A two-dimensional exciton moving across a magnetic field

An electron and a hole with mass ratio m_h/m_e = 1 have pseudomomentum K = 0.25 across a field B = 0.5, which puts their guiding centres K/B = 0.5 apart. In units with reduced mass and Coulomb coupling 1, their relative motion has H = ½p² + 0.03125(x − 0.5)² + 0.03125y² − 1/r. Enclose E, the lowest level with odd parity under y → −y, in the 2D continuum.

Bounds, including intermediate ones, are rounded outwards (lower ones down, upper ones up). Gaps and percentages come from the printed numbers.

Expanded, H = H₀ − 1/r with H₀ = ½p² + 0.03125r² − 0.03125x + 0.0078125. Its normal modes have Ω = 0.25 along x; Ω = 0.25 along y, with one quantum of 0.25 for the odd parity. So its spectrum in the sector starts at E₀ = 0.5.

Dropping the harmonic terms leaves the Coulomb level n = 3/2, so E ≥ −2/9. Giving 0.345p² to the attraction puts its level n = 3/2 at −(2/9)/0.69. Then H₀ − 0.345p² starts at 0.5·√0.31 ≥ 0.2783. Together, E ≥ −0.0438. From above, the trial function r e^(−λr) with n, abs(m) = 3/2, 1 has ⟨H⟩ = 0.5λ² − (2/3)λ + 0.0078125 + (5/32)/λ², and λ = 0.99 gives E ≤ −0.0027.

To prove E ≥ ε, show that H − ε has no negative eigenvalue. For a share t of the kinetic energy, write H − ε = [t(p² + λ²)/2 − 1/r] + W. The bracket is diagonal in the Sturmians, which are Coulomb functions with the common exponent λ and ⟨1/r⟩ = 1. Its entries are tλn − 1, with n = radial nodes + |m| + ½, so only the first few are negative. If W ≥ 0, then W ≥ WP(PWP)⁻¹PW for any projector P (Aronszajn), and with P on a few Sturmians that leaves a finite matrix. For one function φ, with w = ⟨s, Wφ⟩ on each Sturmian s, the determinant changes sign, so that one negative eigenvalue is lifted, if ⟨φ, Wφ⟩ + Σw²/(tλn − 1) < 0. Sturmians left out of a table have w = 0.

Take t = 0.5764, λ = 1.1 and ε = −0.0235. Then H₀ − 0.2882p² starts at 0.5·√0.4236 ≥ 0.32542. That is at least ε + tλ²/2 = 0.325222, so W ≥ 0. For the single Sturmian φ with n, abs(m) = 3/2, 1,
  Wφ = [0.69894/r − 0.5736875 + 0.03125r² − 0.03125x]φ.
The table has each operator's element between s and φ at λ = 1. By scaling, w is their sum with the weights −0.5736875/1.1 ≈ −0.521534, 0.03125/1.1³ ≈ 0.0234786 and −0.03125/1.1² ≈ −0.0258264, plus 0.69894 for s = φ.
s (n, abs(m)) | overlap | r² | x | w | tλn − 1 | w²/(tλn − 1)
3/2, 1 | 3/2 | 15/2 | 0 | 0.09273 | −0.04894 | −0.1757
5/2, 1 | −√3/2 | −15√3/2 | 0 | 0.1467 | 0.5851 | 0.03678
5/2, 2 | 0 | 0 | 5√3/4 | −0.05592 | 0.5851 | 0.005344
7/2, 1 | 0 | 15√6/4 | 0 | 0.2157 | 1.21914 | 0.03816
7/2, 2 | 0 | 0 | −√15/4 | 0.02501 | 1.21914 | 5.1e-4
9/2, 1 | 0 | −3√10/4 | 0 | −0.05568 | 1.85318 | 0.001673
The last column and ⟨φ, Wφ⟩ = 0.09273 add up to −5.0e-4 < 0. That lifts the bracket's only negative entry, so E ≥ −0.0235.

A mixture φ = Σ c·s does better, at t = 0.46, λ = 1.3 and ε = −0.023. Then H₀ − 0.23p² starts at 0.5·√0.54 ≥ 0.36742. That covers ε + tλ²/2 = 0.3657. With ⟨X⟩ for ⟨s, Xφ⟩ at λ = 1.3,
  w = ⟨s, Wφ⟩ = 0.702·n·c − 0.8141875⟨1⟩ + 0.03125⟨r²⟩ − 0.03125⟨x⟩.
s (n, abs(m)) | c | ⟨1⟩ | ⟨r²⟩ | ⟨x⟩ | w | tλn − 1 | w²/(tλn − 1)
3/2, 1 | 20 | 25.075 | 81.832 | 0 | 3.201 | −0.103 | −99.48
5/2, 1 | −3 | −18.005 | −147.74 | 0 | 4.778 | 0.495 | 46.12
5/2, 2 | 0 | 0 | 0 | 30.71 | −0.9597 | 0.495 | 1.861
7/2, 1 | −1 | 0.5713 | 101.0 | 0 | 0.2341 | 1.093 | 0.050
7/2, 2 | 0 | 0 | 0 | −15.478 | 0.4837 | 1.093 | 0.21
9/2, 1 | 0 | 1.490 | −7.970 | 0 | −1.462 | 1.691 | 1.264
9/2, 2 | 0 | 0 | 0 | −1.829 | 0.05716 | 1.691 | 0.0019
11/2, 1 | 0 | 0 | −19.987 | 0 | −0.6246 | 2.289 | 0.17
11/2, 2 | 0 | 0 | 0 | 1.8565 | −0.05802 | 2.289 | 0.0015
13/2, 1 | 0 | 0 | 6.387 | 0 | 0.1996 | 2.887 | 0.014
Here Σ cw = 49.45 and the last column sums to −49.79. Their total is negative, so E ≥ −0.023.

Now P takes all Sturmians with n ≤ N. The upper bound is Rayleigh–Ritz's in the same shells, with its own λ, and both are checked in interval arithmetic.
N | functions | λ | t | lower | upper | gap/binding | seconds, given λ
3/2 | 1 | 1.1 | 0.5764 | −0.0234 | −0.002 | 0.041 | 0.02
5/2 | 3 | 1.5 | 0.3723 | −0.02273 | −0.0179 | 0.0093 | 0.02
7/2 | 6 | 1.8 | 0.2763 | −0.02241 | −0.02113 | 0.0025 | 0.02
11/2 | 15 | 1.8 | 0.2762 | −0.022122 | −0.022052 | 1.3e-4 | 0.03
15/2 | 28 | 1.8 | 0.2762 | −0.0221113 | −0.0221072 | 7.9e-6 | 0.03
21/2 | 55 | 2 | 0.2303 | −0.022109043 | −0.022108972 | 1.4e-7 | 0.04
The binding energy obeys 0.522108972 ≤ E₀ − E ≤ 0.522109043, and relative gaps use its lower end. The earlier lower bounds fall short of the best upper one by 38% (free atom), 4.2% (shared kinetic energy), 0.27% (one-function projection) and 0.17% (mixture).

Perturbation theory from −2/9 adds 23/64 at first order, and −0.8829 (|m| = 1) and −0.01699 (|m| = 2) at second order. Its total, −0.763, is below the best lower bound by 142% of the binding energy.

Keeping only the lowest angular momenta, at N = 11/2 and the same λ, with t searched afresh:
max abs(m) | its weight in ψ at N = 21/2 (uncertified) | lower | upper
1 | 0.9936 | −0.02275 | −0.0193
2 | 0.0063 | −0.022124 | −0.022034
3 | 2.5e-5 | −0.022122 | −0.022052
4 | 7.4e-8 | −0.022122 | −0.022052

The best Ritz function's moments (uncertified), with the first trial's in brackets, are ⟨1/r⟩ ≈ 0.629 (0.660), ⟨x²⟩ ≈ 1.20 (1.28), ⟨y²⟩ ≈ 3.48 (3.83) and ⟨x⟩ ≈ 0.172 (0).

Other levels, bounded the same way:
sector | level | lower | upper | level − E ≥ | ≤
even in y | 1 | −1.98069 | −1.98068 | −1.95859 | −1.95857

The sector's lowest level of H + gx is concave in g, and its slope is the mean ⟨x⟩. So the chords between lower bounds at ±g and E ≤ −0.022108972 enclose that mean.
g | lower at g | lower at −g | mean ≥ | ≤
0.009 | −0.020788763 | −0.023882696 | 0.146 | 0.198
0.0009 | −0.021956715 | −0.022265891 | 0.1691 | 0.1744
0.00009 | −0.022093608 | −0.022124525 | 0.1707 | 0.1729
The exciton's velocity is dE/dK = 0.125·(0.5 − ⟨x⟩), so 0.04088 ≤ dE/dK ≤ 0.04117, against 0.0625 without the field.